Building the Kantorovich potential of four electrons on 11 sites of a simple cubic lattice

A finite lattice model has four electrons, at most two per site. The sites are A (2,1,0), B (1,2,0), C (2,2,0), D (2,0,1), E (1,1,1), F (2,1,1), G (2,2,1), H (3,2,1), J (0,2,2), K (1,2,2), L (2,2,2). The Coulomb pair energy 60/r is rounded to w = 60, 42, 35, 30, 27, 24, 21, 20, 19 at squared distances r² = 1, 2, 3, 4, 5, 6, 8, 9, 10. A pair on one site has w = 180. The mean occupations are ρ = A 0.4, B 0.3, C 0.5, D 0.2, E 0.2, F 0.3, G 0.5, H 0.9, J 0.1, K 0.2, L 0.4. A plan is a mixture of configurations (lists of occupied sites) with these means, and V is the least mean repulsion of any plan. No quantum state with these occupations has less.

The pair energies are
    A   B   C   D   E   F   G   H   J   K   L
A 180  42  60  42  42  60  42  35  20  24  27
B     180  60  24  42  35  42  27  27  30  27
C         180  27  35  42  60  42  21  27  30
D             180  42  60  30  27  20  24  27
E                 180  60  42  27  35  42  35
F                     180  60  42  24  35  42
G                         180  60  27  42  60
H                             180  19  27  42
J                                 180  60  30
K                                     180  60
L                                         180

Given any potential u on the sites, call a configuration's repulsion minus its sum of u its net energy. If c is the lowest of the 880 net energies, averaging gives V ≥ c + Σ u_i ρ_i. Start from the Hartree potential Σ_j w_ij ρ_j, rounded: u = A 220, B 189, C 244, D 157, E 181, F 228, G 271, H 283, J 117, K 167, L 214. The lowest is CFHL, with c = 240 − 244 − 228 − 283 − 214 = −729, so V ≥ −729 + 923.6 = 194.6.

If every lowest configuration has at most k electrons in a set S, but ρ(S) > k, raising u on S by δ gains δ(ρ(S) − k), until a fuller configuration ties. Each step scans many sets for an S with a large gain. It lists the configurations that are lowest, then one that ties with them soonest and its present net energy. A site written twice counts double, and is raised by 2δ.
1. S = BDEJK has ρ = 1 but gets none from CFHL. ABGH has 1 there, at 248 − 220 − 189 − 271 − 283 = −715, so δ = 14. Now u = (220, 203, 244, 171, 195, 228, 271, 283, 131, 181, 214), c = −729, V ≥ 208.6.
2. S = ABCDEFGJKL has ρ = 3.1 but gets 3 from ABGH, CFHL. ACGL has 4 there, at 279 − 220 − 244 − 271 − 214 = −670, so δ = 59. Now u = (279, 262, 303, 230, 254, 287, 330, 283, 190, 240, 273), c = −906, V ≥ 214.5.
3. S = J has ρ = 0.1 but gets none from ABGH, ACGL, CFHL. AGHJ has 1 there, at 203 − 279 − 330 − 283 − 190 = −879, so δ = 27. Now u = (279, 262, 303, 230, 254, 287, 330, 283, 217, 240, 273), c = −906, V ≥ 217.2.
4. S = DK has ρ = 0.4 but gets none from ABGH, ACGL, AGHJ, CFHL. AGHK has 1 there, at 230 − 279 − 330 − 283 − 240 = −902, so δ = 4. Now u = (279, 262, 303, 234, 254, 287, 330, 283, 217, 244, 273), c = −906, V ≥ 218.8.
5. S = BDEHJKL has ρ = 2.3 but gets at most 2 from ABGH, ACGL, AGHJ, AGHK, CDGL, CFHL. CEHL has 3 there, at 211 − 303 − 254 − 283 − 273 = −902, so δ = 4. Now u = (279, 266, 303, 238, 258, 287, 330, 287, 221, 248, 277), c = −914, V ≥ 220.
6. S = BDEFJK has ρ = 1.3 but gets 1 from ABGH, AGHJ, AGHK, CDGL, CEHL, CFHL. BDGH has 2 there, at 210 − 266 − 238 − 330 − 287 = −911, so δ = 3. Now u = (279, 269, 303, 241, 261, 290, 330, 287, 224, 251, 277), c = −917, V ≥ 220.9.
7. S = ADEF has ρ = 1.1 but gets 1 from ABGH, AGHJ, AGHK, BDGH, CDGL, CEHL, CFHL. AEGH has 2 there, at 248 − 279 − 261 − 330 − 287 = −909, so δ = 8. Now u = (287, 269, 303, 249, 269, 298, 330, 287, 224, 251, 277), c = −925, V ≥ 221.7.
8. S = ABCDEFJK has ρ = 2.2 but gets 2 from ABGH, AEGH, AGHJ, AGHK, BDGH, CDGL, CEHL, CFHL. CFHK has 3 there, at 215 − 303 − 298 − 287 − 251 = −924, so δ = 1. Now u = (288, 270, 304, 250, 270, 299, 330, 287, 225, 252, 277), c = −927, V ≥ 221.9.
9. S = ABDEFJKL has ρ = 2.1 but gets 2 from ABGH, AEGH, AGHJ, AGHK, BDGH, CDGL, CEHL, CFHK, CFHL. ABGL has 3 there, at 240 − 288 − 270 − 330 − 277 = −925, so δ = 2. Now u = (290, 272, 304, 252, 272, 301, 330, 287, 227, 254, 279), c = −931, V ≥ 222.1.
10. S = AABCDDEFHJKL has ρ = 4.1 but gets 4 from ABGH, ABGL, AEGH, AGHJ, AGHK, BDGH, CDGL, CEHL, CFHK, CFHL. ABHL has 5 there, at 200 − 290 − 272 − 287 − 279 = −928, so δ = 3. Now u = (296, 275, 307, 258, 275, 304, 330, 290, 230, 257, 282), c = −943, V ≥ 222.4.

The lowest configurations can now be mixed into ρ, and such a plan attains the bound:
probability | configuration | repulsion | sum of u
0.2 | CFHK | 42 + 42 + 27 + 42 + 35 + 27 = 215 | 1158
0.1 | ABGH | 42 + 42 + 35 + 42 + 27 + 60 = 248 | 1191
0.1 | ABHL | 42 + 35 + 27 + 27 + 27 + 42 = 200 | 1143
0.1 | AEGH | 42 + 42 + 35 + 42 + 27 + 60 = 248 | 1191
0.1 | AGHJ | 42 + 35 + 20 + 60 + 27 + 19 = 203 | 1146
0.1 | BDGH | 24 + 42 + 27 + 30 + 27 + 60 = 210 | 1153
0.1 | CDGL | 27 + 60 + 30 + 30 + 27 + 60 = 234 | 1177
0.1 | CEHL | 35 + 42 + 30 + 27 + 35 + 42 = 211 | 1154
0.1 | CFHL | 42 + 42 + 30 + 42 + 42 + 42 = 240 | 1183
Hence V = 0.2·215 + 0.1·248 + 0.1·200 + 0.1·248 + 0.1·203 + 0.1·210 + 0.1·234 + 0.1·211 + 0.1·240 = 222.4, which is 239.04 below the mean field, ½Σ_ij w_ij ρ_i ρ_j = 461.44. Relative to that 239.04, the gap was 12% initially, 3.3% after step 2, 1.0% after step 5, 0.21% after step 8 and 0.13% after step 9.